The ground-state spin of spins 2 on a strip of 6 edge-sharing triangles

All 8 sites have spin s = 2. H = Σ J Sᵢ·Sⱼ over 13 bonds:
J = 4 on 3–5, 4–6
J = 1 on 1–2, 1–3, 2–3, 2–4, 3–4, 4–5, 5–6, 5–7, 6–7, 6–8, 7–8
Without diagonalizing, which total spin from 0 to 16 has the least energy E(S)? M is the total Sᶻ.

Bounds are rounded outwards (lower ones down, upper ones up). Differences and the percentage come from the printed bounds.

Lieb–Mattis fails on the loop 1–2–3–1, with its 3 antiferromagnetic bonds. A best collinear state turns 2, 3, 6, 7 down and frustrates 2–3, 4–5, 6–7, for an energy −76 + 2×12 = −52 and |M| = 0.

S(A) sums the spins on the sites A, and a ⊗ b → c gives the sizes of two spins and of their sum. In a coupled state Sᵢ acts as gᵢS(A) (projection theorem), with g = 1 at first. Joining A to B adds the energy K times the product S(A)·S(B), where K = Σ J gᵢgⱼ over the bonds between them:
  Align S(1,8) to 4: g = 1/2.
  Align S(2,6) to 4: g = 1/2.
  Align S(3,7) to 4: g = 1/2.
  S(2,6) with S₄, 4 ⊗ 2 → 2: product (6 − 20 − 6)/2 = −10, K = 1×(1/2) + 4×(1/2) = 2.5, energy −25; g scales by (20 − 10)/6 = 5/3 and −2/3.
  S(1,8) with S(2,4,6), 4 ⊗ 2 → 2: product (6 − 20 − 6)/2 = −10, K = 2×1×(1/2)×(5/6) = 5/6, energy −25/3; g scales by (20 − 10)/6 = 5/3 and −2/3.
  S(1,2,4,6,8) with S(3,7), 2 ⊗ 4 → 2: product (6 − 6 − 20)/2 = −10, K = 2×1×(1/2)×(5/6) + 2×1×(−5/9)×(1/2) + 1×(4/9)×(1/2) = 0.5, energy −5; g scales by (6 − 10)/6 = −2/3 and 5/3.
  S(1,2,3,4,6,7,8) with S₅, 2 ⊗ 2 → 0: product (0 − 6 − 6)/2 = −6, K = 4×(5/6) + 1×(−8/27) + 1×(10/27) + 1×(5/6) = 229/54, energy −229/9.
So min E ≤ −25 − 25/3 − 5 − 229/9 = −574/9, with S = 0. A matrix-product state certifies E(0) ≤ −66.781. Any sector with a lower bound above that is out.

Split H − 5.5M into solvable pieces, whose minima add up to a lower bound. M′ is a piece's own M:
  0.5 S₁·S₂ − 2M′ is least at 2 ⊗ 2 → 3: 0.5×0 − 2×3 = −6; likewise S₇·S₈
  0.5 S₂·S₄ − M′ is least at 2 ⊗ 2 → 1: 0.5×(−5) − 1×1 = −3.5; likewise S₅·S₇
  3 S₃·S₅ − M′ is least at 2 ⊗ 2 → 0: 3×(−6) − 1×0 = −18; likewise S₄·S₆
  0.5 S₃·S(1,5) − 1.5M′ is least at 2 ⊗ 4 → 2: 0.5×(−10) − 1.5×2 = −8; likewise S₆·S(4,8)
  0.25 S(1,2,3)² − 1.5M′ is least at spin 2: 0.25×6 − 1.5×2 = −1.5; likewise S(6,7,8)²
  0.25 S(2,3,4)² − M′ is least at spin 1: 0.25×2 − 1×1 = −0.5; likewise S(5,6,7)²
  0.25 S(3,4,5)² − 0.5M′ is least at spin 0: 0.25×0 − 0.5×0 = 0; likewise S(4,5,6)²
Bonds in several pieces get their full J: 2×0.5 = 1 on 1–2, 1–3, 2–3, 2–4, 3–4, 4–5; 3 + 2×0.5 = 4 on 3–5 (and bonds equivalent by symmetry). The pieces' fields total 2 + 2×1.5 = 5 on 1, 8; 2 + 1.5 + 2×1 = 5.5 on 2, 7; 2×1.5 + 2×1 + 0.5 = 5.5 on 3, 6; 1.5 + 3×1 + 2×0.5 = 5.5 on 4, 5. The field missing on single spins costs at most 2×0.5×2 = 2. Subtract the squares' s(s+1) terms, 27. The sum is −2×6 − 2×3.5 − 2×18 − 2×8 − 2×1.5 − 2×0.5 − 2 − 27 = −104, so at M = S, E(S) ≥ −104 + 5.5S. That reaches −66.781 at S ≈ 6.77, and excludes S ≥ 7.

A moment bound minimizes ⟨H⟩ requiring only ⟨O†O⟩ ≥ 0 for spin polynomials O of a given degree (at degree 3, scalars and vectors on connected sites), and that S² acts as S(S+1) in the moments used. Optimality adds two facts about a sector's lowest state: ⟨[H, Sᵢ·Sⱼ×Sₖ]⟩ = 0, and ⟨[O, [H, O]]⟩ ≥ 0 for O = Σ c Sᵢ·Sⱼ. Certified bounds on E(S) (costs are for S = 0), with a dash where one wasn't run:
S | multiplets | degree 1 (16 moments, <0.1 s) ≥ | degree 2 (230, 0.1 s) ≥ | + optimality (230, 0.3 s) ≥ | + degree 3 (1127, 2 s) ≥ | trial ≤
0 | 1085 | −78.001 | −67.149 | −67.052 | −66.811 | −66.781
1 | 3080 | −78.933 | −67.147 | −67.055 | −66.681 | −66.551
2 | 4600 | −78.489 | −66.360 | – | – | –
3 | 5460 | −77.287 | −64.896 | – | – | –
4 | 5620 | −75.385 | −62.786 | – | – | –
5 | 5180 | −72.809 | −60.057 | – | – | –
6 | 4340 | −69.567 | −56.714 | – | – | –
The spins not listed are already excluded.

Degree 1 removes none; degree 2 removes S = 2 to 6; optimality removes none; degree 3 removes S = 1. E(0) is enclosed to 0.03 (0.045% of 66.781). So the ground state has S = 0, as the collinear state suggests. The lowest level of another spin lies between −66.681 + 66.781 = 0.1 and −66.551 + 66.811 = 0.26 higher. In H − hM, no higher spin crosses before h = 0.1.

Uncertified, symmetrized ⟨Sᵢ·Sⱼ⟩ at S = 0 in the last relaxation (trial state in brackets), for one bond of each symmetry class: −5.40 (−5.38) on 1–2, −3.23 (−3.26) on 1–3, 2.53 (2.55) on 2–3, −3.92 (−3.93) on 2–4, −2.62 (−2.63) on 3–4, −5.46 (−5.46) on 3–5, 2.20 (2.22) on 4–5.